A contact force in a quadratic-plus-quartic potential

(a) A particle on the line has H = −d²/dx² − δ(x) + V with V = x⁴ − x²/4 (ħ²/2m = 1). Enclose its lowest energy E₀.
(b) As in (a), with V = 4x⁴ − x²/4.

Bounds are rounded outwards (lower ones down, upper ones up). Gaps and percentages come from the rounded numbers as printed.

(a) The ground state is even, so work on x > 0. The energy is ∫(ψ′² + Vψ²) − (1/2)ψ(0)². Completing the square with any W gives ∫((ψ′ + Wψ)² + Uψ²), with U = V + W′ − W², plus a boundary term. The boundary term is (W(0) − 1/2)ψ(0)², so W(0) = 1/2 gives E₀ ≥ inf U.

For W = 1/2, U = x⁴ − x²/4 − 1/4, and
  U + 17/64 = x⁴ − x²/4 + 1/64 = (x² − 1/8)² ≥ 0
so E₀ ≥ −17/64 > −0.266.

With W = 1/2 + ax, inf U is largest near a = 0.451. For W = 1/2 + x/2, U = x⁴ − x²/4 + 1/2 − (x²/4 + x/2 + 1/4), and
  U + 1/9 = x⁴ − x²/2 − x/2 + 13/36 = (x² − 9/20)² + (2/5)(x − 5/8)² + 17/7200 ≥ 0
so E₀ ≥ −1/9 > −0.112.

With W = 1/2 + ax + bx², inf U is largest near a = 0.399 and b = 0.502. For W = 1/2 + 2x/5 + 12x²/25, U = x⁴ − x²/4 + 24x/25 + 2/5 − (144x⁴/625 + 48x³/125 + 16x²/25 + 2x/5 + 1/4), and
  U − 13/96 = (x − 5/6)²(481x²/625 + 337x/375 + 4/1125) + (157/2250)(x − 5/12)² ≥ 0
so E₀ ≥ 13/96 > 0.135.

Upper bound. In this form of the energy a trial state needs no condition at 0. Take ψ = (1 + 3x/2)φ with φ = e^(−2x), so that ψ′/φ = −3x − 1/2. Averaging over the normalized φ², ⟨xⁿ⁺¹⟩/⟨xⁿ⟩ = (n + 1)/4, so ⟨x⟩ = 1/4, ⟨x²⟩ = 1/8, ⟨x³⟩ = 3/32, ⟨x⁴⟩ = 3/32, ⟨x⁵⟩ = 15/128 and ⟨x⁶⟩ = 45/256. Then
  norm = ⟨9x²/4 + 3x + 1⟩ = 9/32 + 3/4 + 1 = 65/32
  kinetic = ⟨9x² + 3x + 1/4⟩ = 9/8 + 3/4 + 1/4 = 17/8
  potential = ⟨9x⁶/4 + 3x⁵ + 7x⁴/16 − 3x³/4 − x²/4⟩ = 405/1024 + 45/128 + 21/512 − 9/128 − 1/32 = 703/1024
Also ψ(0)²/∫φ² = 4, so E₀ ≤ (17/8 + 703/1024 − 2)/(65/32) = 831/2080 < 0.400.

Take ψ = (1 + 5x/2 + 9x²/2)φ with φ = e^(−3x), so that ψ′/φ = −27x²/2 + 3x/2 − 1/2. Averaging over the normalized φ², ⟨xⁿ⁺¹⟩/⟨xⁿ⟩ = (n + 1)/6, so ⟨x⟩ = 1/6, ⟨x²⟩ = 1/18, ⟨x³⟩ = 1/36, ⟨x⁴⟩ = 1/54, ⟨x⁵⟩ = 5/324, ⟨x⁶⟩ = 5/324, ⟨x⁷⟩ = 35/1944 and ⟨x⁸⟩ = 35/1458. Then
  norm = ⟨81x⁴/4 + 45x³/2 + 61x²/4 + 5x + 1⟩ = 3/8 + 5/8 + 61/72 + 5/6 + 1 = 265/72
  kinetic = ⟨729x⁴/4 − 81x³/2 + 63x²/4 − 3x/2 + 1/4⟩ = 27/8 − 9/8 + 7/8 − 1/4 + 1/4 = 25/8
  potential = ⟨81x⁸/4 + 45x⁷/2 + 163x⁶/16 − 5x⁵/8 − 45x⁴/16 − 5x³/4 − x²/4⟩ = 35/72 + 175/432 + 815/5184 − 25/2592 − 5/96 − 5/144 − 1/72 = 1621/1728
Also ψ(0)²/∫φ² = 6, so E₀ ≤ (25/8 + 1621/1728 − 3)/(265/72) = 1837/6360 < 0.289.

So 0.135 ≤ E₀ ≤ 0.289, a gap of 30% of the height above the sum of min V and the bare contact level (0.507). Numerically (uncertified) E₀ ≈ 0.2413. On the same scale the lower bounds −0.266, −0.112 and 0.135 miss it by 100%, 70% and 21%, and the upper bounds 0.400 and 0.289 by 31% and 9.4%.

(b) The boundary term is (W(0) − 1/2)ψ(0)², so W(0) = 1/2 gives E₀ ≥ inf U.

For W = 1/2, U = 4x⁴ − x²/4 − 1/4, and
  U + 13/50 = 4x⁴ − x²/4 + 1/100 = 4(x² − 1/20)² + 3x²/20 ≥ 0
so E₀ ≥ −13/50 = −0.26.

With W = 1/2 + ax, inf U is largest near a = 0.946. For W = 1/2 + x, U = 4x⁴ − x²/4 + 1 − (x² + x + 1/4), and
  U − 1/6 = 4x⁴ − 5x²/4 − x + 7/12 = (x − 1/2)²(4x² + 4x + 1) + (3/4)(x − 2/3)² ≥ 0
so E₀ ≥ 1/6 > 0.166.

With W = 1/2 + ax + bx², inf U is largest near a = 0.839 and b = 0.970. For W = 1/2 + 5x/6 + x², U = 4x⁴ − x²/4 + 2x + 5/6 − (x⁴ + 5x³/3 + 61x²/36 + 5x/6 + 1/4), and
  U − 7/12 = 3x⁴ − 5x³/3 − 35x²/18 + 7x/6 = x(x − 2/3)²(3x + 47/24) + (3/8)x(x − 8/9)² ≥ 0
so E₀ ≥ 7/12 > 0.583.

Upper bound. Take ψ = (1 + 3x)φ with φ = e^(−3x), so that ψ′/φ = −9x. Averaging over the normalized φ², ⟨xⁿ⁺¹⟩/⟨xⁿ⟩ = (n + 1)/6, so ⟨x⟩ = 1/6, ⟨x²⟩ = 1/18, ⟨x³⟩ = 1/36, ⟨x⁴⟩ = 1/54, ⟨x⁵⟩ = 5/324 and ⟨x⁶⟩ = 5/324. Then
  norm = ⟨9x² + 6x + 1⟩ = 1/2 + 1 + 1 = 5/2
  kinetic = ⟨81x²⟩ = 9/2
  potential = ⟨36x⁶ + 24x⁵ + 7x⁴/4 − 3x³/2 − x²/4⟩ = 5/9 + 10/27 + 7/216 − 1/24 − 1/72 = 65/72
Also ψ(0)²/∫φ² = 6, so E₀ ≤ (9/2 + 65/72 − 3)/(5/2) = 173/180 < 0.962.

Take ψ = (1 + 3x + 10x²)φ with φ = e^(−4x), so that ψ′/φ = −40x² + 8x − 1. Averaging over the normalized φ², ⟨xⁿ⁺¹⟩/⟨xⁿ⟩ = (n + 1)/8, so ⟨x⟩ = 1/8, ⟨x²⟩ = 1/32, ⟨x³⟩ = 3/256, ⟨x⁴⟩ = 3/512, ⟨x⁵⟩ = 15/4096, ⟨x⁶⟩ = 45/16384, ⟨x⁷⟩ = 315/131072 and ⟨x⁸⟩ = 315/131072. Then
  norm = ⟨100x⁴ + 60x³ + 29x² + 6x + 1⟩ = 75/128 + 45/64 + 29/32 + 3/4 + 1 = 505/128
  kinetic = ⟨1600x⁴ − 640x³ + 144x² − 16x + 1⟩ = 75/8 − 15/2 + 9/2 − 2 + 1 = 43/8
  potential = ⟨400x⁸ + 240x⁷ + 91x⁶ + 9x⁵ − 13x⁴/4 − 3x³/2 − x²/4⟩ = 7875/8192 + 4725/8192 + 4095/16384 + 135/4096 − 39/2048 − 9/512 − 1/128 = 29107/16384
Also ψ(0)²/∫φ² = 8, so E₀ ≤ (43/8 + 29107/16384 − 4)/(505/128) = 10327/12928 < 0.799.

So 0.583 ≤ E₀ ≤ 0.799, a gap of 22% of the height above the sum of min V and the bare contact level (0.982). Numerically (uncertified) E₀ ≈ 0.7285. On the same scale the lower bounds −0.260, 0.166 and 0.583 miss it by 101%, 57% and 15%, and the upper bounds 0.962 and 0.799 by 24% and 7.2%.